Covering a molecule with small reduced density matrices: 10 electrons in 8 orbitals of the triplet [N]O with its N–O bond stretched to 2.65 Å

The triplet HNO (SMILES [N]O), with its N–O bond stretched from 1.30 to 2.65 Å. It lies in the xy plane. Bond lengths in Å: O–H 0.97. We keep 10 electrons in 8 atom-centred combinations of ROHF/6-31G orbitals of the triplet, and freeze the other 6. They are 1 = sp(O→H), 2 = s(H), 3 = sp(O), 4 = p(N→O), 5 = p(O→N), 6 = pz(O), 7 = p(N), 8 = pz(N).

H = Σ h_pq E_pq + ½ Σ (pq|rs)(E_pq E_rs − δ_qr E_ps), where E_pq = a_p†a_q + b_p†b_q, and a and b annihilate up and down electrons. Our bounds are for this finite model, defined by these rounded integrals, with h_pq = h_qp, (pq|rs) = (qp|rs) = (rs|pq) and all others zero. Repulsion integrals under 3 were replaced by their mean field. All energies are in millihartree.
h11 = −5752, h22 = −3479, h33 = −5597, h44 = −3200, h55 = −5152, h66 = −5191, h77 = −3113, h88 = −3112, h12 = −382, h13 = −322, h15 = −12, h17 = −1, h23 = −267, h24 = −12, h25 = −27, h27 = 1, h34 = −7, h35 = −92, h37 = 6, h45 = 84, h47 = 4, h57 = 1, h68 = −4
(11|11) = 1046, (11|22) = 536, (11|33) = 714, (11|44) = 208, (11|55) = 759, (11|66) = 779, (11|77) = 191, (11|88) = 191, (22|22) = 781, (22|33) = 372, (22|44) = 172, (22|55) = 414, (22|66) = 420, (22|77) = 162, (22|88) = 161, (33|33) = 873, (33|44) = 216, (33|55) = 720, (33|66) = 738, (33|77) = 198, (33|88) = 197, (44|44) = 690, (44|55) = 232, (44|66) = 210, (44|77) = 638, (44|88) = 638, (55|55) = 749, (55|66) = 687, (55|77) = 210, (55|88) = 210, (66|66) = 780, (66|77) = 193, (66|88) = 193, (77|77) = 733, (77|88) = 658, (88|88) = 733
(12|12) = 18, (13|13) = 56, (15|15) = 71, (16|16) = 75, (23|23) = 15, (25|25) = 7, (26|26) = 7, (35|35) = 119, (36|36) = 124, (45|45) = 4, (47|47) = 36, (48|48) = 36, (56|56) = 38, (78|78) = 37
(11|12) = −3, (11|13) = 77, (11|17) = −4, (11|23) = 5, (11|24) = −3, (11|35) = −6, (11|45) = −20, (11|68) = −3, (22|12) = 44, (22|13) = 41, (22|15) = −5, (22|23) = −57, (22|24) = −8, (22|25) = −14, (22|35) = −10, (22|45) = −3, (33|12) = −32, (33|13) = −49, (33|14) = 3, (33|15) = −18, (33|23) = 50, (33|25) = 7, (33|35) = −11, (33|45) = −16, (33|47) = −3, (44|13) = −4, (44|15) = 8, (44|23) = 6, (44|25) = 10, (44|34) = −6, (44|35) = 28, (44|45) = −16, (55|12) = −14, (55|13) = 29, (55|15) = 5, (55|23) = 24, (55|25) = 7, (55|35) = 16, (55|45) = −15, (66|12) = −15, (66|13) = 32, (66|15) = −3, (66|23) = 24, (66|25) = 5, (66|45) = −15, (77|13) = −4, (77|15) = 6, (77|23) = 5, (77|25) = 9, (77|34) = −6, (77|35) = 22, (77|45) = −17, (88|13) = −4, (88|15) = 6, (88|23) = 5, (88|25) = 9, (88|34) = −6, (88|35) = 22, (88|45) = −17
(12|13) = 9, (12|23) = −7, (13|23) = −16, (13|25) = −3, (13|35) = −11, (14|15) = −4, (14|35) = −3, (15|25) = 5, (15|35) = 49, (16|26) = 4, (16|36) = 52, (16|56) = 4, (23|35) = 4, (25|35) = 12, (26|36) = 11, (34|35) = −4, (35|45) = 3, (36|56) = 7

We want to raise a lower bound on the energy E of the lowest triplet by treating small clusters of orbitals exactly. Which clusters should they be, and how much does it matter that they agree where they overlap? The variational 2-RDM (two-electron reduced density matrix) lower bound, or bootstrap, is a semidefinite program. Its unknowns are the one- and two-body moments (expectation values), and it minimizes ⟨H⟩ under conditions that the true state meets. The moments that it finds, the minimizer, need not be those of any state. They can be taken real, and averaged over spin rotations and the changes of orbitals' signs that leave H unchanged. For an open shell, averaging over rotations makes the program smaller but the bound weaker. We start with the sum rules ⟨N⟩ = 10, ⟨E_pq N⟩ = 10⟨E_pq⟩ and ⟨S²⟩ = 2, and with ⟨O†O⟩ ≥ 0 for every O that removes two electrons (the P condition), adds two (Q) or moves one (G). At each step we try several further conditions, and keep the cheapest that gains at least two thirds as much as the best.

For orbital 1, say, α1 = a1†a1, β1 = b1†b1, α1′ = 1 − α1, n1 = E11, m1 = 2 − n1, q1 = n1 − 1, S1 is its spin, and s1 projects on single occupation. A configuration lists the number of electrons in each orbital. The upper bound comes from a truncated configuration-interaction (CI) trial state, here CISD (up to two electrons moved from 11211211), at −27149.957. Its main configurations, with their weights rounded down, are 11211211 50.2%, 20211211 38.8%, 02211211 6.3%, 11202211 0.95%, 20202211 0.60%, 11112211 0.57%. We build several such states with the help of full CI, which is affordable here, and pick one with a small error. Full CI also guides the search, by showing how much is left to gain. Numbers are computed in floating point unless they are called proved. Proved bounds are rounded outwards. Unproved energies and gains can be off by 1 in their last digit, as we round them so that they add up. Working uses the printed numbers, an expectation value given without working uses the unrounded moments, and a 0 may be a small number rounded.

Step 1. P, Q and G give −27156.046, which leaves a gap of 6.089. We show a few of the moments, rounded, in units of 10⁻⁴. We mostly pick ones that differ a lot from the trial state's, or that a test below depends on.
moment | meaning | trial state | minimizer
m6 | holes in pz(O) | 5 | 252
s4 | p(N→O) singly occupied | 9738 | 9627
S4·S5 | spin correlation of p(N→O) and p(O→N) | −4326 | −6356
S5·S7 | spin correlation of p(O→N) and p(N) | −3796 | −2829
S5·S8 | spin correlation of p(O→N) and pz(N) | −3795 | −2838
E54 | an electron from p(N→O) to p(O→N) | 2541 | 3378
E16² | a pair from pz(O) to sp(O→H) | −71 | −175
Against the trial state, the minimizer changes the terms of H that move no electrons by +2.28. Among the others, it saves most on moving an electron from p(N→O) to p(O→N) (−8.96).

Erdahl's T1 condition is ⟨O†O + OO†⟩ ≥ 0 for any sum O of products of three annihilators. The three-body terms cancel. T2 is like T1, but for products of a creator followed by two annihilators. The negative eigenvalues of the whole T1 matrix, over spin orbitals, add up to −3295 in those units, with most weight on products of the orbitals 457 (24%), 458 (23%), 124 (6%) and 125 (6%). Those of T2 add up to −18199, led by 5†45 (9%), 4†45 (9%), 4†47 (7%) and 4†48 (7%).

To find the numbered tests, we scan thousands of simple inequalities at the minimizer, and pick a few that it breaks, favouring short ones with a large estimated gain.

(1) This tests the spins and occupations of p(N→O), p(O→N) and pz(N) with the T2 operators u = E84a5 and v = E85a4, writing (u,v) for ⟨u†v + vu†⟩.
(u,u) = ⟨½ + ½ q4q5 − ½ q4q8 − ½ q5q8 − 2 S4·S8⟩ = 5000 + ½(−394) − ½(−16) − ½(29) − 2(2349) = 98.5
(v,v) = ⟨½ + ½ q4q5 − ½ q4q8 − ½ q5q8 − 2 S5·S8⟩ = 5000 + ½(−394) − ½(−16) − ½(29) − 2(−2838) = 10472.5
(u,v) = ⟨−¼ − ¼ q4q5 + ¼ q4q8 + ¼ q5q8 − S4·S5 + S4·S8 + S5·S8⟩ = −2500 − ¼(−394) + ¼(−16) + ¼(29) − (−6356) + 2349 + (−2838) ≈ 3469
For O = 5u − v, (O,O) = 25(98.5) + 10472.5 − 10(3469) = −21755, which is impossible. The trial state gives 8031.

(2) W = 3 S4·S5 − 5 S4·S7 vanishes unless p(N→O) has an unpaired electron. If only orbital 5 has one too, W ≥ −9/4, and if only 7 has, W ≥ −5/4. If both have, W is −½ in the quartet and −3 or 4 in the doublets. So W ≥ −3 s4.
⟨3 s4 + 3 S4·S5 − 5 S4·S7⟩ = 3(9627) + 3(−6356) − 5(2357) = −1972, which is impossible. The trial state gives 4121.

We can ask that a few orbitals have a positive reduced density matrix, with only the electron numbers and spins that the other orbitals can complete. Its higher moments are new unknowns, shared with any other condition on those orbitals.
A condition's cost is its number of Lagrange multipliers: one for an equation or inequality, and r(r + 1)/2 for each spin block with r rows, which makes 6304 for P, Q and G. Its least eigenvalue is that of its matrix at the current minimizer, in the moments' units, with a row for each distinct product of operators. Its gain is the rise in the bound when we add it and solve again. A density matrix has a row for each allowed state. Higher moments are chosen to make the least eigenvalue as large as possible, even where kept conditions share them.
We rank the small sets of orbitals by an estimate of their gain, and try the leading ones and a few others. Once we have kept two sets of four orbitals, we rank only sets of three, and try a set of four only if a test points to it or it was a runner-up in the last step.
condition | cost | least eigenvalue | gain
density matrix of {1,2,5} | 104 | −3.2 | 1.020
density matrix of {3,6,8} | 104 | −0.66 | 0.008
density matrix of {4,5,7} | 104 | −48 | 0.627
density matrix of {4,5,8} | 104 | −46 | 0.633
density matrix of {1,2,4,5} | 879 | −2.2 | 2.601
density matrix of {4,5,7,8} | 879 | −14 | 1.410
We keep the density matrix of {1,2,4,5}, and the gap falls to 3.488.

T2′ extends T2 by letting each of its two squares add its own single annihilators, on any of the same orbitals, to O. Braces limit O to some orbitals. Doublet or quartet limits O to that spin. An independent density matrix keeps its higher moments to itself, which matters only if it has two or more orbitals in common with another. Three-positivity is ⟨O†O⟩ ≥ 0 for every O with terms of degree one and three, with the three-body moments as new unknowns.
How much of that density matrix was needed? Each of these follows from it, and is tried in its place.
condition | cost | least eigenvalue | gain | part of its gain
T1 on {1,2,4,5} | 220 | −68 | 0.865 | 33%
quartet T2 on {1,2,4,5} | 300 | −85 | 1.144 | 44%
density matrices of {1,2,4}, {1,2,5}, {1,4,5} and {2,4,5} | 416 | −3.2 | 1.238 | 48%
independent density matrices of {1,2,4}, {1,2,5}, {1,4,5} and {2,4,5} | 416 | – | 1.156 | 44%
T2′ on {1,2,4,5} | 2928 | −101 | 2.089 | 80%
T1 on {1,2,4,5} plus T2′ on {1,2,4,5} | 3148 | – | 2.110 | 81%
three-positivity on {1,2,4,5} | 5732 | −64 | 2.560 | 98%

Step 2.
moment | meaning | trial state | minimizer
s5 | p(O→N) singly occupied | 9577 | 9211
S4·S5 | spin correlation of p(N→O) and p(O→N) | −4326 | −6628
S5·S8 | spin correlation of p(O→N) and pz(N) | −3795 | −2748
E23 | an electron from sp(O) to s(H) | 34 | 77
E54 | an electron from p(N→O) to p(O→N) | 2541 | 3342

(3) The spin of p(O→N) can't pair fully with p(N→O), p(N) and pz(N) at once. They have spin j ≤ 3/2, and its product with a spin ½ is at least −(j + 1)/2. So S5·(S4 + S7 + S8) ≥ −(5/4) s5.
⟨(5/4) s5 + S4·S5 + S5·S7 + S5·S8⟩ = (5/4)(9211) + (−6628) + (−2837) + (−2748) ≈ −699, which is impossible. The trial state gives 54.

(4) This tests the spins and occupations of p(N→O), p(O→N) and p(N) with the T2 operators u = b5†a4a5, v = b7†a4a7 and w = b8†a4a8.
(u,u) = ⟨α4α5β5′ + α4′α5′β5⟩ = ⟨½ s5 + ⅔ S4·S5⟩ = ½(9211) + ⅔(−6628) ≈ 187
(v,v) = ⟨α4α7β7′ + α4′α7′β7⟩ = ⟨½ s7 + ⅔ S4·S7⟩ = ½(9994) + ⅔(2363) ≈ 6572
(w,w) = ⟨α4α8β8′ + α4′α8′β8⟩ = ⟨½ s8 + ⅔ S4·S8⟩ = ½(9992) + ⅔(2361) = 6570
(u,v) = ⟨−a5†b7†b5a7⟩ = ⟨⅔ S5·S7⟩ = ⅔(−2837) ≈ −1891
(u,w) = ⟨−a5†b8†b5a8⟩ = ⟨⅔ S5·S8⟩ = ⅔(−2748) = −1832
(v,w) = ⟨−a7†b8†b7a8⟩ = ⟨⅔ S7·S8⟩ = ⅔(2497) ≈ 1665
For O = 5u + v + w, (O,O) = 25(187) + 6572 + 6570 + 10(−1891) + 10(−1832) + 2(1665) = −16083, which is impossible. The trial state gives 13569.

condition | cost | least eigenvalue | gain if independent | gain
density matrix of {1,2,3} | 104 | −0.42 | 0.151 | 0.317
density matrix of {1,5,6} | 104 | 0.01 | 0.000 | 0.001
density matrix of {4,5,7} | 104 | −54 | 0.833 | 0.837
density matrix of {4,5,8} | 104 | −57 | 0.838 | 0.844
density matrix of {3,4,5,7} | 879 | −15 | 0.878 | 0.885
density matrix of {4,5,7,8} | 879 | −16 | 1.429 | 1.441
We keep the density matrix of {4,5,7,8}, and the gap falls to 2.047.

Step 3.
moment | meaning | trial state | minimizer
m6 | holes in pz(O) | 5 | 260
q5 | excess electrons in p(O→N) | 213 | 480
S6·S7 | spin correlation of pz(O) and p(N) | 0 | −140
E54 | an electron from p(N→O) to p(O→N) | 2541 | 2638
E54E86 | electrons from p(N→O) to p(O→N) and from pz(O) to pz(N) | 23 | 1432

The negative eigenvalues of T1 add up to −1820, led by 588 (9%), 127 (8%), 578 (7%) and 124 (7%). Those of T2 add up to −7939, led by 7†12 (3%), 5†12 (3%), 4†88 (3%) and 4†78 (2%).

(5) This tests the amplitude for moving two electrons from p(N→O) and pz(O) to p(O→N) and pz(N) with the T2′ operators u = q8a4 and v = E68a5.
(u,u) = ⟨1 − s8⟩ = 10000 − 9983 = 17
(v,v) = ⟨½ − ½ q5 − ½ q8 + ½ q5m6 + ½ q5q8 + ½ m6q8 − 2 S6·S8⟩ = 5000 − ½(480) − ½(11) + ½(248) + ½(6) + ½(17) − 2(−32) = 4954
(u,v) = ⟨−½ E54E86⟩ = −½(1432) = −716
For O = 10u + v, (O,O) = 100(17) + 4954 + 20(−716) = −7666, which is impossible. The trial state gives 4825.

condition | cost | least eigenvalue | gain if independent | gain
density matrix of {1,2,3} | 104 | −0.42 | 0.151 | 0.298
density matrix of {2,6,8} | 104 | −0.11 | – | 0.003
density matrix of {4,6,8} | 104 | −4.6 | 0.111 | 0.122
density matrix of {5,6,8} | 104 | −1.6 | 0.064 | 0.074
density matrix of {4,5,6,8} | 879 | −4.7 | 0.191 | 0.195
We keep the density matrix of {1,2,3}, and the gap falls to 1.749.

Step 4.
moment | meaning | trial state | minimizer
m6 | holes in pz(O) | 5 | 220
S6·S7 | spin correlation of pz(O) and p(N) | 0 | −140
E54 | an electron from p(N→O) to p(O→N) | 2541 | 2632
E46E58 | electrons from pz(O) to p(N→O) and from pz(N) to p(O→N) | 0 | 600
E54E86 | electrons from p(N→O) to p(O→N) and from pz(O) to pz(N) | 23 | 1339
Against the trial state, the minimizer changes the terms of H that move no electrons by +1.51. Among the others, it saves most on moving an electron from p(N→O) to p(O→N) (−1.00), then an electron from sp(O) to s(H) (−0.50), then an electron from pz(O) to pz(N) (−0.43).

(6) This tests the amplitude for moving two electrons from p(N→O) and pz(O) to p(O→N) and pz(N) with the T2′ operators u = b4†a8b8, v = α6′a4 and w = b5†a6b8.
(u,u) = ⟨β4′α8β8 + β4α8′β8′⟩ = ⟨½ − ½ s8 − ½ q4q8⟩ = 5000 − ½(9984) − ½(−11) = 13.5
(v,v) = ⟨α4α6′ + α4′α6′⟩ = ⟨½ m6⟩ = ½(220) = 110
(w,w) = ⟨β5′α6β8 + β5α6′β8′⟩ = ⟨¼ − ¼ q5 + ¼ q8 + ¼ q5m6 − ¼ q5q8 − ¼ m6q8 + ⅓ S5·S6 − ⅓ S5·S8 − ⅓ S6·S8⟩ = 2500 − ¼(427) + ¼(11) + ¼(210) − ¼(5) − ¼(13) + ⅓(0) − ⅓(−3684) − ⅓(−24) = 3680
(u,v) = 0
(u,w) = ⟨−a8†b5†b4a6⟩ = ⟨−⅓ E54E86 − ⅙ E84E56⟩ = −⅓(1339) − ⅙(−89) = −431.5
(v,w) = ⟨−a4†b5†b8a6⟩ = ⟨−⅓ E46E58 − ⅙ E56E48⟩ = −⅓(600) − ⅙(15) = −202.5
For O = 12u + 2v + w, (O,O) = 144(13.5) + 4(110) + 3680 + 48(0) + 24(−431.5) + 4(−202.5) = −5102, which is impossible. The trial state gives 3706.

condition | cost | least eigenvalue | gain if independent | gain
density matrix of {2,4,7} | 104 | −0.92 | 0.015 | 0.024
density matrix of {4,5,6} | 104 | 0.03 | 0.000 | 0.000
density matrix of {4,6,8} | 104 | −3.9 | 0.111 | 0.118
density matrix of {5,6,8} | 104 | −1.5 | 0.071 | 0.076
density matrix of {4,5,6,8} | 879 | −4.1 | 0.176 | 0.182
We keep the density matrix of {4,5,6,8}, and the gap falls to 1.567.

Step 5.
moment | meaning | trial state | minimizer
m6 | holes in pz(O) | 5 | 85
S1·S7 | spin correlation of sp(O→H) and p(N) | −156 | −261
E54 | an electron from p(N→O) to p(O→N) | 2541 | 2638
E71E45 | electrons from sp(O→H) to p(N) and from p(O→N) to p(N→O) | 11 | −365
E71E54 | electrons from sp(O→H) to p(N) and from p(N→O) to p(O→N) | 20 | 898

The negative eigenvalues of T1 add up to −1299, led by 127 (13%), 124 (7%), 577 (7%) and 128 (5%). Those of T2 add up to −5488, led by 5†12 (4%), 7†12 (4%), 2†27 (3%) and 1†17 (3%).

(7) This tests the amplitude for moving two electrons from sp(O→H) and p(N→O) to p(O→N) and p(N) with the T2′ operators u = q7a4, v = E17a5 and w = E71a5.
(u,u) = ⟨1 − s7⟩ = 10000 − 9990 = 10
(v,v) = ⟨½ − ½ q1q5 − ½ q1q7 + ½ q5q7 − 2 S1·S7⟩ = 5000 − ½(24) − ½(−1) + ½(−1) − 2(−261) = 5510
(w,w) = ⟨½ + ½ q1q5 − ½ q1q7 − ½ q5q7 − 2 S1·S7⟩ = 5000 + ½(24) − ½(−1) − ½(−1) − 2(−261) = 5535
(u,v) = ⟨−½ E71E54⟩ = −½(898) = −449
(u,w) = ⟨½ E71E45⟩ = ½(−365) = −182.5
(v,w) = ⟨E71²⟩ = 2
For O = 18u + v + w, (O,O) = 324(10) + 5510 + 5535 + 36(−449) + 36(−182.5) + 2(2) = −8445, which is impossible. The trial state gives 10715.

condition | cost | least eigenvalue | gain if independent | gain
density matrix of {1,2,7} | 104 | −1.1 | 0.008 | 0.011
density matrix of {2,4,7} | 104 | −1.0 | 0.013 | 0.019
density matrix of {2,5,7} | 104 | −0.76 | 0.009 | 0.014
density matrix of {3,5,8} | 104 | −0.05 | 0.000 | 0.000
density matrix of {1,4,5,7} | 879 | −2.3 | 0.114 | 0.147
We keep the density matrix of {1,4,5,7}, and the gap falls to 1.420.

These five additions cost 3620. Leaving out each addition in turn would lose 2.577, 0.198, 0.279, 0.219 and 0.147. For comparison, P, Q and G would leave 2.449 with all of T1 at a cost of 15792, or 0.434 with all of T2′ at a cost of 164856.

For the member of the multiplet with Sz = S, which S₊ annihilates, instead of the average over rotations, P, Q and G alone would cost 18200 and leave an energy gap of 3.188.

For the conditions that we kept, the Lagrange multipliers write H as a constant plus terms with nonnegative expectation values (a sum-of-squares certificate, too long to print). Rounding them and the trial state, checking in exact arithmetic and rounding the result outwards proves −27151.378 ≤ E ≤ −27149.956.
Evaluating the certificate in the trial state shows where the remaining gap is, rounded so as to add up: 0.101 in P, 0.451 in Q, 0.475 in G, 0.182 in the density matrix of {1,2,4,5}, 0.021 in the density matrix of {4,5,7,8}, 0.106 in the density matrix of {1,2,3}, 0.041 in the density matrix of {4,5,6,8} and 0.043 in the density matrix of {1,4,5,7}. Full CI gives −27150.161, so 0.204 of the gap is the trial state's own error.